Freezing one spin at a time: a lower bound for a 16-site piece of the square lattice in the Hubbard model

The sites, with one orbital each, lie on a square grid:

         1   2
 3   4   5   6
 7   8   9  10
        11  12  13  14
                15  16

The 21 nearest-neighbour bonds are 1–2, 3–4–5–6, 7–8–9–10, 11–12–13–14, 15–16, 1–5, 2–6, 3–7, 4–8, 5–9, 6–10, 9–11, 10–12, 13–15 and 14–16. The Hamiltonian is H = −t Σ hᵢⱼ + U Σ nᵢ↑nᵢ↓, where hᵢⱼ = Σσ (c†ᵢσ cⱼσ + h.c.) hops along a bond. Here t = 1 and U = 8, so energies are in units of t.

We bound E₀, the lowest energy of this finite lattice model with 14 electrons, from below using only 16×16 matrices.

Bounds are rounded outwards (lower ones down, upper ones up), unless marked “about”. Gaps and percentages come from the printed numbers.

The one-electron levels are ±2.948, ±2.229, ±1.902, ±1.640, ±0.787, ±0.527, ±0.372 and 0 (twice), so 14 free electrons close a shell below a gap of 0.372. Minimizing the one-body part and the interaction separately gives about −20.81. From above, the best determinant found, with Sᶻ = 1, gives −7.183 and a matrix-product state of bond dimension 200 gives E₀ ≤ −9.283, a correlation energy of 2.100.

Every multiplet has a state with seven electrons of each spin. Write H = H↑ + H↓, where H↑ has the up spins' one-body terms and half of the interaction. The down electrons don't move in H↑ (a Falicov–Kimball model), so its minimum is found by freezing them on seven sites, raising those by 4, and filling the lowest seven levels. H↓ has the same minimum. There are 11,440 patterns, in 8,437 symmetry classes, and all were bounded in interval arithmetic in 0.4 s. These are the lowest eight and the highest two. A bond is cut if just one of its ends holds a frozen electron.

frozen on | equivalent patterns | bonds cut | moving electrons there | energy ≥
{3, 7, 10, 11, 13, 14, 15} | 1 | 10 | 0.39 | −5.7706
{1, 3, 6, 7, 10, 11, 16} | 1 | 12 | 0.39 | −5.7475
{3, 7, 10, 11, 13, 14, 16} | 2 | 10 | 0.38 | −5.7467
{1, 3, 6, 7, 14, 15, 16} | 1 | 9 | 0.35 | −5.7421
{3, 7, 10, 11, 12, 14, 15} | 1 | 10 | 0.38 | −5.7404
{1, 2, 3, 8, 11, 14, 15} | 1 | 13 | 0.41 | −5.7318
{1, 3, 6, 7, 11, 14, 15} | 1 | 13 | 0.40 | −5.7317
{1, 2, 3, 6, 7, 14, 15} | 1 | 9 | 0.34 | −5.7244
{4, 5, 6, 8, 9, 13, 14} | 2 | 10 | 0.47 | −4.2082
{4, 5, 6, 8, 9, 10, 13} | 1 | 9 | 0.43 | −4.1682

With {3, 7, 10, 11, 13, 14, 15} frozen, the filled levels are −2.607, −1.518, −0.850, −0.486, −0.159, −0.082 and −0.067, and the next is 1.269. Before rounding, the filled levels add up to the table's first energy, so E₀ ≥ 2×(−5.7706) = −11.5412. That closes 80% of the distance from −20.81 to the upper bound and leaves 108% of the correlation energy.

Nothing yet makes the frozen and the moving electrons share one density, as the two spins do at Sᶻ = 0 in any multiplet. Adding Σ wᵢ(nᵢ↑ − nᵢ↓) to H↑ and subtracting it from H↓ leaves H unchanged, and keeps the halves mirror images. A moving electron now pays wᵢ and a frozen one −wᵢ. The table gives mean densities per spin and site for the pattern above, each rounded on its own, and tuned values of w, with w₁ = 0.

equivalent sites | frozen | moving | trial state | w
1 | 0 | 0.73 | 0.44 | 0
2 | 0 | 0.64 | 0.43 | 0.01
3 | 1 | 0.04 | 0.47 | 0.01
4 | 0 | 0.70 | 0.41 | 0.07
5 | 0 | 0.64 | 0.36 | 0.13
6 | 0 | 0.75 | 0.44 | 0.08
7 | 1 | 0.04 | 0.46 | 0.01
8 | 0 | 0.66 | 0.41 | 0.07
9 | 0 | 0.73 | 0.40 | 0.12
10 | 1 | 0.09 | 0.44 | 0.07
11 | 1 | 0.06 | 0.43 | 0
12 | 0 | 0.87 | 0.40 | 0.09
13 | 1 | 0.06 | 0.44 | 0.09
14, 15 | 1 | 0.05 | 0.48 | 0
16 | 0 | 0.89 | 0.49 | 0.01

lowest patterns now | bonds cut | filled levels' sum ≥ | Σw over the pattern | energy ≥
{2, 3, 6, 8, 13, 14, 16} | 11 | −5.2526 | 0.27 | −5.5226
{1, 2, 4, 7, 8, 11, 12} | 9 | −5.2723 | 0.25 | −5.5223
{1, 2, 3, 4, 8, 11, 12} | 9 | −5.2723 | 0.25 | −5.5223
{1, 3, 6, 7, 10, 11, 16} | 12 | −5.3420 | 0.18 | −5.5220
{2, 3, 6, 8, 13, 14, 15} | 11 | −5.2612 | 0.26 | −5.5212
{3, 7, 10, 11, 13, 14, 15} | 10 | −5.3401 | 0.18 | −5.5201

So E₀ ≥ 2×(−5.5226) = −11.0452, and the gap shrinks by 22%, to 84% of the correlation energy. For other U and electron numbers N the same steps give:

U | N | a lowest pattern at w = 0 | bonds cut | E₀ ≥ | with tuned w | E₀ ≤ (determinant)
−4 | 14 | {1, 4, 6, 7, 9, 12, 16} | 19 | −39.687 | −39.476 | −36.404
0.5 | 14 | {3, 8, 11, 13, 14, 15, 16} | 8 | −19.607 | −19.350 | −19.223
2 | 14 | {2, 3, 8, 10, 11, 14, 15} | 16 | −16.688 | −16.276 | −14.669
4 | 14 | {2, 3, 8, 10, 11, 14, 15} | 16 | −14.138 | −13.749 | −10.671
16 | 14 | {1, 3, 6, 7, 14, 15, 16} | 9 | −9.960 | −9.520 | −5.616
8 | 8 | {1, 2, 3, 7} | 4 | −15.074 | −14.511 | −11.214
8 | 10 | {1, 2, 11, 14, 16} | 6 | −15.213 | −14.571 | −10.437
8 | 12 | {1, 2, 3, 7, 14, 16} | 6 | −14.153 | −13.370 | −9.072
8 | 16 | {1, 4, 6, 7, 9, 12, 14, 15} | 21 | −8.311 | −8.311 | −5.022
8 | 18 | {1, 2, 4, 5, 6, 8, 9, 12, 16} | 10 | 4.458 | 4.954 | 8.817
8 | 20 | {4, 5, 6, 8, 9, 10, 11, 12, 13, 14} | 6 | 17.847 | 18.630 | 22.915